Two fermions and an impurity in a one-dimensional trap

Two identical fermions A of mass 3 and an atom B of mass 1 move on a continuous line, each in a harmonic trap with ħ = ω = 1. Pairs repel by gδ(x − x′), with g(AB) = 1. E is the second level of odd parity of the internal motion, without the centre of mass's ½.

Bounds are rounded outwards (lower ones down, upper ones up). Gaps come from the printed numbers.

In mass-scaled coordinates this is a plane oscillator, where a pair of reduced mass μ makes a δ line of strength γ = g√μ: 1√(3/4) = 0.86603 for AB. Each ordering fills a wedge of angle φ, with cos²φ = (3/2) × (3/4)/3² = 1/8 (69.295°) for AAB and cos²φ = (3/4) × (3/4)/1² = 9/16 (41.410°) for ABA. Free levels are 2, 4, 4, 6, 6, 6, 8, 8, …, and hard cores on all three pairs give 1 + 180°/41.410° in ABA, so 4 ≤ E ≤ 5.347.

In the free states with (2, 1) and (0, 3) quanta along and across AA, √π V = 2 × 0.86603 × [[0.2119, 0.2250], [0.2250, 0.6904]] ≈ [[0.367, 0.390], [0.390, 1.196]], with eigenvalues 0.212 and 1.351, so first order estimates 4 + 0.212/√π = 4.120.

Weinstein weakens each line by letting it act on only n Hermite modes. With G their free resolvent, each negative eigenvalue of 1/γ + G(ε) is a level lifted above ε. One mode for each line lifts this level by less than 0.01.

Rayleigh–Ritz with polynomials in each wedge's polar coordinates gives upper bounds. Gaps are relative to the shift from 4, about 0.139.
n | trial functions | lower | upper | gap | time
1 | hard cores | 4.00 | 5.35 | 971% | 50 ms
2 | 12 | 4.13 | 4.31 | 129% | 60 ms
4 | 40 | 4.139418 | 4.139505 | 0.063% | 60 ms
8 | 84 | 4.1394275 | 4.1394288 | 0.00094% | 90 ms
16 | 180 | 4.13942854 | 4.13942874 | 0.00014% | 0.19 s
So 4.13942854 ≤ E ≤ 4.13942874.

The same methods enclose the other low levels of this symmetry.
level | free | bounds (lower at n = 8) | all cores hard
lowest | 2 | [2.656322, 2.656334] | 1 + 180°/69.295° ≈ 3.598 in AAB
third | 4 | [4.596366, 4.596403] | 3 + 180°/69.295° ≈ 5.598 in AAB
fourth | 6 | [6.022539, 6.022540] | 1 + 360°/69.295° ≈ 6.195 in AAB
fifth | 6 | [6.120404, 6.120409] | 3 + 180°/41.410° ≈ 7.347 in ABA
sixth | 6 | [6.553493, 6.553571] | 5 + 180°/69.295° ≈ 7.598 in AAB

Scaling all couplings:
g(AB) | lower at n = 16 | upper
0.1 | 4.0122029 | 4.0122030
0.5 | 4.0650812 | 4.0650814
2 | 4.3031467 | 4.3031477
10 | 4.9856255 | 4.9856264